TM gap above band 6 of a rectangular photonic crystal of round rods, with plane group p2gg

Light in the plane of an infinite crystal obeys −∇²E = (2πν)² εE, for the field perpendicular to the plane, where ν is 1 over the vacuum wavelength. The cell is spanned by perpendicular vectors of lengths 1 and 1.25. With centres in fractional coordinates, ε = 9 in discs of radius 0.07 centred at (0.2, 0.7), (0.3, 0.2), (0.7, 0.8) and (0.8, 0.3); ε = 9 in discs of radius 0.1 centred at (0, 0) and (1/2, 1/2); and ε = 1 elsewhere. Bound max ν₆(k) and min ν₇(k) over the Brillouin zone.

Bounds, including that on |k|, are rounded outwards (lower ones down, upper ones up). So are the percentages that bound gap/midgap, which come from the printed bounds on ν.

Wave vectors are listed in the reciprocal basis, so exp(2πi G·r) is periodic for integers G = (h, j), and |G|² = h² + 0.64j². The discs fill f = 4×π×0.07²/1.25 ≈ 0.04926 and 2×π×0.1²/1.25 ≈ 0.05027 of the cell. So ε has mean 1.796 and Fourier coefficients 8 × Σ f F S, where F = 2J₁(x)/x at x = 2π|G| × radius, and S is the mean of exp(−2πi G·r) over the centres. These are the first few, with each entry calculated from unrounded values:

G | G² | x | F | S | coefficient
(0, 1) | 0.64 | 0.35, 0.50 | 0.985, 0.969 | 0, 0 | 0
(1, 0) | 1 | 0.44, 0.63 | 0.976, 0.951 | 0, 0 | 0
(1, 1) | 1.64 | 0.56, 0.80 | 0.961, 0.921 | −0.095, 1 | 0.334
(0, 2) | 2.56 | 0.70, 1.01 | 0.939, 0.879 | −0.809, 1 | 0.054
(1, 2) | 3.56 | 0.83, 1.19 | 0.916, 0.834 | −0.559, 0 | −0.202
(2, 0) | 4 | 0.88, 1.26 | 0.906, 0.815 | −0.809, 1 | 0.039
(2, 1) | 4.64 | 0.95, 1.35 | 0.892, 0.788 | 0.559, 0 | 0.196

Write [g] for a function's matrix in the kept plane waves. Ritz's method, with [ε], gives upper bounds. By Cauchy–Schwarz, multiplication by a positive g is at least the operator that is [1/g]⁻¹ on those waves and 0 on the rest. Apply that to g = c − ε, with a constant c > 9. The omitted waves then decouple and see ε = c. So replacing [ε] by c − [1/g]⁻¹ gives lower bounds, so long as each omitted wave has |k + G|² ≥ cν².

Symmetry and time reversal leave 1/4 of the zone, a quadrilateral with corners Γ = (0, 0), Y = (0, 1/2), X = (1/2, 0) and S = (1/2, 1/2). There |k| ≤ 0.6404, so c = (least omitted |G| − 0.6404)²/1.11², rounded down, serves up to ν = 1.11. Where a coarse search puts the edges:

waves | next G² | c | ν₆ at S | ν₇ at Γ | time
15 | 4 | 1.5 | ≤ 0.842, no lower bound | ≤ 0.979, no lower bound | 3 ms
47 | 11.56 | 6.18 | ≤ 0.760, no lower bound | ≤ 0.963, no lower bound | 5 ms
133 | 35.24 | 22.7 | [0.714, 0.735] | [0.943, 0.955] | 29 ms
353 | 89.96 | 63.4 | [0.7287, 0.7324] | [0.9506, 0.9521] | 0.2 s

With 353 waves, the symmetry points and corners have:

k | vacuum ν² | ν₆ | ν₇
Γ | 0, 16/25 (×2), 1 (×2), 41/25 (×4) | [0.708, 0.713] | [0.950, 0.953]
Y | 4/25 (×2), 29/25 (×4), 36/25 (×2) | [0.699, 0.704] | [1.027, 1.031]
X | 1/4 (×2), 0.89 (×4), 9/4 (×2) | [0.663, 0.668] | [1.012, 1.017]
S | 0.41 (×4), 1.69 (×4) | [0.728, 0.733] | [1.024, 1.029]

The quadratic form is convex in k. So on a triangle, the top Ritz value in the centre's six lowest states is greatest at a corner, and bounds ν₆ from above. Five triangles give ν₆ ≤ 0.7682:

corners | its ν there
Γ, Y, (1/4, 1/4) | 0.7421, 0.7370, 0.7494
Γ, X, (1/4, 1/4) | 0.7682, 0.7041, 0.7386
(1/4, 1/4), Y, S | 0.7397, 0.7527, 0.7626
(1/4, 1/4), X, (1/2, 1/4) | 0.7503, 0.6789, 0.7168
(1/4, 1/4), (1/2, 1/4), S | 0.7394, 0.7190, 0.7524

For ν₇, take the lower-bound form, replace it by its tangent in k at the centre, and add a large penalty, of rank six, on its own six lowest states there. The least eigenvalue is then at most ν₇², and concave in k, so it's least at a corner. Five triangles give ν₇ ≥ 0.9092:

corners | its ν there
Γ, Y, (1/4, 1/4) | 0.9092, 0.9899, 0.9694
Γ, (1/4, 0), (1/4, 1/4) | 0.9180, 0.9660, 0.9727
(1/4, 0), X, (1/4, 1/4) | 0.9678, 0.9949, 0.9756
(1/4, 1/4), Y, S | 0.9801, 0.9734, 0.9935
(1/4, 1/4), X, S | 0.9784, 0.9793, 0.9930

Now bisect the worst cell repeatedly, each half keeping its parent's bound if that is better.

triangles | max ν₆ ≤ | min ν₇ ≥ | gap/midgap ≥ | time
2 + 2 | 0.8112 | 0.8403 | 3.5% | 0.2 s
5 + 5 | 0.7682 | 0.9092 | 16.8% | 0.6 s
20 + 20 | 0.7394 | 0.9503 | 24.9% | 2.8 s
80 + 80 | 0.7326 | 0.9506 | 25.9% | 12 s

So 0.7326 < ν < 0.9506 has no TM mode. Conversely ν₆ ≥ 0.7287 at S and ν₇ ≤ 0.9521 at Γ, which encloses both edges and limits the ratio to 26.6%. Before rounding, the cutoff's uncertainty in those two levels makes up nearly all of the enclosures' combined width. Those two Ritz states hold 83% and 17% of their electric energy where ε = 9.

TE modes fill this gap: band 3 runs from below 0.61 at S to above 0.925 at Y and band 5 runs from below 0.881 at X to above 1.099 at S.

With 147 waves and other sizes:

radius | max ν₆ | min ν₇
0.055, 0.085 | [0.778, 0.824] | [0.967, 0.988]
0.065, 0.095 | [0.728, 0.761] | [0.948, 0.964]
0.075, 0.105 | [0.685, 0.711] | [0.927, 0.944]
0.085, 0.115 | [0.648, 0.670] | [0.902, 0.922]

Raising ε anywhere lowers every frequency, so 0.824 < ν < 0.902 stays free of TM modes even if each radius errs independently by up to 0.015.